The order of the levels of a power-law potential

In the continuum in three dimensions, H = −∇² + V(r) (ħ = 1, mass ½), with V(r) = r⁵. A level's label starts with its number of radial nodes plus one. In what order do the lowest levels come, and how short a proof does each step have?

Bounds are rounded outwards (lower ones down, upper ones up), and each staircase's heights away from the curve that it bounds, sometimes with an extra margin. Gaps between levels come from the printed numbers.

At a fixed energy ε, the reduced radial function obeys w″ = Qw, with Q = ℓ(ℓ + 1)/r² + (V − ε). By Sturm's theorem its zeros count the sector's levels below ε, and raising Q can only remove zeros. So a staircase above Q can prove that one level is below ε, and a staircase below Q that the next is above. The table lists consecutive levels from a validated integration, with the running number of states, not counting spin. It then gives the uncertified kinetic energy, the gap to the next level, between the middles of their intervals and relative to the lower one's kinetic energy, a separating ε, and the fewest steps found for the two staircases, with at most 60 each and round radii.

level | E between | states | ⟨T⟩ | gap | ε | steps
1s | 4.089 and 4.090 | 1 | 2.92 | 129% | 5.2 | 5 + 2
1p | 7.847 and 7.848 | 4 | 5.61 | 78% | 10 | 9 + 4
1d | 12.213 and 12.214 | 9 | 8.72 | 14% | 12.8 | 29 + 14
2s | 13.427 and 13.428 | 10 | 9.59 | 38% | 15 | 8 + 5
1f | 17.09 and 17.10 | 17 | 12.2 | 14% | 18 | 22 + 34
2p | 18.84 and 18.85 | 20 | 13.5 | 27% | 21 | 16 + 10
1g | 22.42 and 22.43 | 29 | 16.0 | 14% | 23.5 | 21 + 29
2d | 24.618 and 24.619 | 34 | 17.6 | 5.2% | – | none found
3s | 25.535 and 25.536 | 35 | 18.2 | – | – | –

Three of these pairs of staircases are written out below. On a step of height ±k², let a be k times its length. Then y = w′/w becomes k(y + k tanh a)/(k + y tanh a) for +k², and k(y − k tan a)/(k + y tan a) for −k². w starts at zero, and the last step adds a zero if it's entered with y < −k. A wall is an infinitely high step, which starts w at zero or ends the count. Each row gives the radius where a step ends, its height (proved in interval arithmetic), a, the new y and the zeros so far. The proof itself uses unrounded a and y.

For 1d < 12.8, Q = 6/r² − 12.8 + r⁵, and a staircase above Q must give at least one zero:
r | height | a | y | zeros
0.22 | wall | – | ∞ | 0
0.34 | 111.17 | 1.265 | 12.37 | 0
0.43 | 39.11 | 0.5628 | 7.745 | 0
0.5 | 19.67 | 0.3105 | 5.952 | 0
0.57 | 11.24 | 0.2347 | 4.772 | 0
0.63 | 5.73 | 0.1436 | 3.981 | 0
0.69 | 2.42 | 0.09334 | 3.332 | 0
0.75 | −0.04 | 0.01200 | 2.775 | 0
0.8 | −1.89 | 0.06874 | 2.353 | 0
0.85 | −3.09 | 0.08789 | 1.967 | 0
0.91 | −4.05 | 0.1207 | 1.540 | 0
0.97 | −4.93 | 0.1332 | 1.137 | 0
1.05 | −5.56 | 0.1886 | 0.6286 | 0
1.2 | −6.08 | 0.3699 | −0.2980 | 0
1.25 | −5.9 | 0.1214 | −0.6035 | 0
1.3 | −5.53 | 0.1176 | −0.9088 | 0
1.35 | −5.02 | 0.1120 | −1.216 | 0
1.4 | −4.36 | 0.1044 | −1.528 | 0
1.45 | −3.53 | 0.09394 | −1.847 | 0
1.5 | −2.53 | 0.07953 | −2.175 | 0
1.55 | −1.35 | 0.05809 | −2.517 | 0
1.6 | 0.03 | 0.008660 | −2.877 | 0
1.65 | 1.64 | 0.06403 | −3.264 | 0
1.7 | 3.48 | 0.09327 | −3.692 | 0
1.8 | 7.95 | 0.2820 | −4.556 | 0
1.9 | 13.63 | 0.3692 | −5.764 | 0
2.05 | 24.84 | 0.7476 | −9.754 | 0
2.4 | 67.87 | 2.883 | 8.874 | 1
∞ | wall | – | – | 1

For 2s > 12.8, Q = r⁵ − 12.8, and a staircase below Q must give at most one zero:
r | height | a | y | zeros
1.05 | −12.9 | 3.771 | 4.930 | 1
1.15 | −11.6 | 0.3406 | 2.461 | 1
1.25 | −10.8 | 0.3286 | 1.067 | 1
1.35 | −9.8 | 0.3130 | 0.04868 | 1
1.4 | −8.4 | 0.1449 | −0.3734 | 1
1.45 | −7.5 | 0.1369 | −0.7651 | 1
1.5 | −6.4 | 0.1265 | −1.130 | 1
1.55 | −5.3 | 0.1151 | −1.481 | 1
1.6 | −3.9 | 0.09874 | −1.811 | 1
1.65 | −2.4 | 0.07746 | −2.123 | 1
1.75 | −0.6 | 0.07746 | −2.774 | 1
1.85 | 3.6 | 0.1897 | −3.331 | 1
2 | 8.8 | 0.4450 | −3.940 | 1
∞ | 19.1 | – | k ≈ 4.370 | 1

For 2s < 15, Q = r⁵ − 15, and a staircase above Q must give at least two zeros:
r | height | a | y | zeros
0.72 | −14.8 | 2.770 | −9.869 | 0
1.2 | −12.5 | 1.697 | 0.7822 | 1
1.35 | −10.5 | 0.4861 | −0.8246 | 1
1.5 | −7.4 | 0.4080 | −2.302 | 1
1.65 | −2.7 | 0.2465 | −4.194 | 1
1.8 | 3.9 | 0.2962 | −9.329 | 1
2.2 | 36.6 | 2.420 | 6.516 | 2
∞ | wall | – | – | 2

For 1f > 15, Q = 12/r² − 15 + r⁵, and a staircase below Q must give no zeros:
r | height | a | y | zeros
0.7 | 9.65 | 2.175 | 3.188 | 0
0.93 | −0.44 | 0.1526 | 1.775 | 0
1.6 | −4.27 | 1.384 | −1.654 | 0
1.85 | 0.17 | 0.1031 | −2.740 | 0
∞ | 10.17 | – | k ≈ 3.189 | 0

For 2p < 21, Q = 2/r² − 21 + r⁵, and a staircase above Q must give at least two zeros:
r | height | a | y | zeros
0.115 | wall | – | ∞ | 0
0.21 | 130.3 | 1.084 | 14.36 | 0
0.295 | 24.4 | 0.4199 | 7.578 | 0
0.38 | 2 | 0.1202 | 4.721 | 0
0.46 | −7.1 | 0.2132 | 2.995 | 0
0.55 | −11.5 | 0.3052 | 1.508 | 0
0.65 | −14.3 | 0.3782 | 0.004534 | 0
1.3 | −16.1 | 2.608 | 2.376 | 1
1.45 | −13.6 | 0.5532 | 0.07064 | 1
1.55 | −11.2 | 0.3347 | −1.085 | 1
1.65 | −8 | 0.2828 | −2.147 | 1
1.75 | −3.9 | 0.1975 | −3.248 | 1
1.85 | 1.3 | 0.1140 | −4.609 | 1
2 | 11.6 | 0.5109 | −8.281 | 1
2.35 | 51.1 | 2.502 | 8.587 | 2
∞ | wall | – | – | 2

For 1g > 21, Q = 20/r² − 21 + r⁵, and a staircase below Q must give no zeros:
r | height | a | y | zeros
0.72 | 17.77 | 3.035 | 4.235 | 0
0.88 | 5.35 | 0.3701 | 3.066 | 0
1 | −0.01 | 0.01200 | 2.241 | 0
1.15 | −3.87 | 0.2951 | 1.220 | 0
1.55 | −5.55 | 0.9423 | −1.180 | 0
1.65 | −3.73 | 0.1931 | −1.769 | 0
1.8 | −1.43 | 0.1794 | −2.715 | 0
1.95 | 4.06 | 0.3022 | −3.511 | 0
2.75 | 12.45 | 2.823 | −0.6406 | 0
∞ | 138.92 | – | k ≈ 11.79 | 0